Ground-state bootstrap of a loop of four Josephson junctions

Superconducting islands 1, 2 and 3 and the ground, 0, are joined by the junctions 1–2, 1–3 (flux phase π), 2–0 (area 2) and 3–0 (area 0.5). A junction of the default area, 1, has capacitance C and Josephson energy 4, in units of e²/2C. A further capacitance C joins 3–0. H = 4nᵀc⁻¹n + V, where c is the capacitance matrix in units of C, nⱼ = −i ∂/∂φⱼ counts Cooper pairs, with no cut-off, and
  V = −8 cos φ₂ − 2 cos φ₃ + 4 cos(φ₁ − φ₃) − 4 cos(φ₁ − φ₂).
Bound the ground energy E₀ on both sides.

Bounds, including derived ones, are rounded outwards (lower ones down, upper ones up). Gaps and growth factors come from the printed numbers.

Here c = [2, −1, −1; −1, 3, 0; −1, 0, 2.5], so the charging energy is (60n₁² + 40n₁n₂ + 48n₁n₃ + 32n₂² + 16n₂n₃ + 40n₃²)/19. The ground state is invariant under (φ₁, φ₂, φ₃) → (−φ₁, −φ₂, −φ₃). For an angle θ, write i[H, θ] = 2κm with [θ, m] = i, and V′ = i[m, V]. The stationarity of m sin tθ is the recursion 2κt⟨m cos tθ m⟩ = ⟨V′ sin tθ⟩ − ½κt³⟨cos tθ⟩. For instance, at t = 1:
  θ = φ₁ − φ₃: κ = 52/19, m = (9n₁ + 3n₂ − 4n₃)/13, V′ = (24 sin φ₂ − 8 sin φ₃ − 52 sin(φ₁ − φ₃) + 24 sin(φ₁ − φ₂))/13
    ⟨m cos θ m⟩ = (−247 + 38⟨cos φ₁⟩ − 169⟨cos(φ₁ − φ₃)⟩ + 114⟨cos(φ₂ − φ₃)⟩ − 114⟨cos(φ₁ + φ₂ − φ₃)⟩ − 38⟨cos(φ₁ − 2φ₃)⟩ + 114⟨cos(φ₁ − φ₂ − φ₃)⟩ + 247⟨cos(2φ₁ − 2φ₃)⟩ − 114⟨cos(2φ₁ − φ₂ − φ₃)⟩)/676
  θ = φ₁ − φ₂: κ = 52/19, m = (10n₁ − 3n₂ + 4n₃)/13, V′ = (−24 sin φ₂ + 8 sin φ₃ − 24 sin(φ₁ − φ₃) + 52 sin(φ₁ − φ₂))/13
    ⟨m cos θ m⟩ = (247 + 114⟨cos φ₁⟩ − 169⟨cos(φ₁ − φ₂)⟩ − 114⟨cos(φ₂ − φ₃)⟩ − 38⟨cos(φ₁ − φ₂ + φ₃)⟩ + 38⟨cos(φ₁ − φ₂ − φ₃)⟩ − 114⟨cos(φ₁ − 2φ₂)⟩ + 114⟨cos(2φ₁ − φ₂ − φ₃)⟩ − 247⟨cos(2φ₁ − 2φ₂)⟩)/676

For a real periodic F, H is the local energy ε = (H exp F)/exp F plus a positive form in the operators ∂ⱼ − ∂ⱼF. Take
  F = 1.3 cos φ₂ + 0.3 cos φ₃ − 0.7 cos(φ₁ − φ₃) + 0.7 cos(φ₁ − φ₂)
  ∂₁F = 0.7 sin(φ₁ − φ₃) − 0.7 sin(φ₁ − φ₂)
  ∂₂F = −1.3 sin φ₂ + 0.7 sin(φ₁ − φ₂)
  ∂₃F = −0.3 sin φ₃ − 0.7 sin(φ₁ − φ₃)
  ε = (−2716 − 378 cos φ₁ − 5520 cos φ₂ − 1300 cos φ₃ + 1980 cos(φ₁ − φ₃) − 1980 cos(φ₁ − φ₂) + 1352 cos 2φ₂ + 156 cos(φ₂ + φ₃) + 432 cos(φ₂ − φ₃) + 90 cos 2φ₃ − 546 cos(φ₁ + φ₂ − φ₃) − 168 cos(φ₁ − 2φ₃) + 168 cos(φ₁ − φ₂ + φ₃) + 378 cos(φ₁ − φ₂ − φ₃) + 546 cos(φ₁ − 2φ₂) + 637 cos(2φ₁ − 2φ₃) − 588 cos(2φ₁ − φ₂ − φ₃) + 637 cos(2φ₁ − 2φ₂))/950
A sum of squares proves ε ≥ −9.8, so E₀ ≥ −9.8. With more harmonics,
  F = 1.76 cos φ₂ + 0.27 cos φ₃ − 0.62 cos(φ₁ − φ₃) + 0.75 cos(φ₁ − φ₂) − 0.11 cos 2φ₂ − 0.03 cos(2φ₁ − 2φ₂)
  ε = (−382535 − 65808 cos φ₁ − 416448 cos φ₂ − 136000 cos φ₃ − 792 cos 2φ₁ + 9900 cos(φ₁ + φ₂) + 218800 cos(φ₁ − φ₃) − 173300 cos(φ₁ − φ₂) + 177408 cos 2φ₂ + 19008 cos(φ₂ + φ₃) + 36792 cos(φ₂ − φ₃) + 7290 cos 2φ₃ + 6336 cos(2φ₁ − φ₂) − 65472 cos(φ₁ + φ₂ − φ₃) − 13392 cos(φ₁ − 2φ₃) + 16200 cos(φ₁ − φ₂ + φ₃) + 49272 cos(φ₁ − φ₂ − φ₃) + 79200 cos(φ₁ − 2φ₂) − 61952 cos 3φ₂ − 2376 cos(2φ₂ + φ₃) + 2376 cos(2φ₂ − φ₃) + 49972 cos(2φ₁ − 2φ₃) − 55800 cos(2φ₁ − φ₂ − φ₃) + 41925 cos(2φ₁ − 2φ₂) + 8184 cos(φ₁ + 2φ₂ − φ₃) − 4464 cos(φ₁ − 2φ₂ + φ₃) − 8184 cos(φ₁ − 2φ₂ − φ₃) − 9900 cos(φ₁ − 3φ₂) + 3872 cos 4φ₂ − 1296 cos(2φ₁ − 2φ₂ + φ₃) + 1296 cos(2φ₁ − 2φ₂ − φ₃) − 6336 cos(2φ₁ − 3φ₂) + 4464 cos(3φ₁ − 2φ₂ − φ₃) − 11700 cos(3φ₁ − 3φ₂) + 792 cos(2φ₁ − 4φ₂) + 468 cos(4φ₁ − 4φ₂))/95000
Now ε ≥ −9.33, so E₀ ≥ −9.33.

At level L, an operator O combines products of up to L of V's exponentials, and of up to L − 1 with one nⱼ. Every state has ⟨O†O⟩ ≥ 0, and the ground state is stationary and has ⟨O†[H, O]⟩ ≥ 0 too. The least and greatest ⟨H⟩ that they allow bound E₀, by exactly checked semidefinite duals. The gap is from the lower bound to the best trial energy, relative to the zero-point energy, E₀ − min V ≈ 5.57.

L | operators | lower, from ⟨O†O⟩ alone | lower | upper | gap | seconds
1 | 12 | −9.38 | −9.13 | none | 0.10 | 0.06
2 | 62 | −8.633 | −8.585 | −6.93 | 0.0027 | 5

Trial states give E₀ ≤ −7.01 (a product state) and E₀ ≤ −8.570 (all |nⱼ| ≤ 9). With constraints left out at level 2:

restriction | lower | distance from the best trial energy grows by
only multiples of one term's angle | −8.606 | ×2.4
⟨O†[H, O]⟩ ≥ 0 only at level 1, stationarity kept | −8.628 | ×3.9
no new operator uses φ₁ − φ₃ | −8.662 | ×6.1
no new operator uses φ₂ | −8.668 | ×6.5
no new operator uses φ₃ | −8.605 | ×2.3

The constraints bound other means too. The last two columns are uncertified.

mean of | certified at level 2, with ⟨H⟩ ≤ the trial energy | an optimum of ⟨O†O⟩ ≥ 0 at level 1 | product state
cos(φ₁ − φ₂) | [0.579, 0.644] | 0.61 | 0.53
cos(φ₁ − φ₃) | [−0.644, −0.579] | −0.61 | −0.27
cos φ₂ | [0.8213, 0.8276] | 0.82 | 0.85
cos φ₃ | [−0.283, −0.188] | −0.049 | −0.074
n₁² | [0.475, 0.543] | 0.38 | 0.33
n₁n₂ | [−0.277, −0.231] | −0.19 | 0 within 10⁻⁴
n₃² | [0.223, 0.289] | 0.21 | 0.18

The mean of −2 cos φ₃ is provably positive, so that term is frustrated. O = 0.6 sin φ₂ − sin φ₃ + 0.6 sin(φ₁ − φ₃) + 0.6 sin(φ₁ − φ₂) has zero mean, ⟨O[H, O]⟩ ≤ 2.454 and ⟨O²⟩ ≥ 1.656, so E₁ − E₀ ≤ 1.482 (diagonalization gives 1.225). With a flux phase of 0 on junction 1–3 instead, level 2 and a trial state put E₀ in [−10.867, −10.852], lower by at least 2.26. The harmonic approximation min V + ½Σω, with min V ≈ −14.142 and ω ≈ 1.76, 5.32, 5.53, gives −7.837, which is provably too high.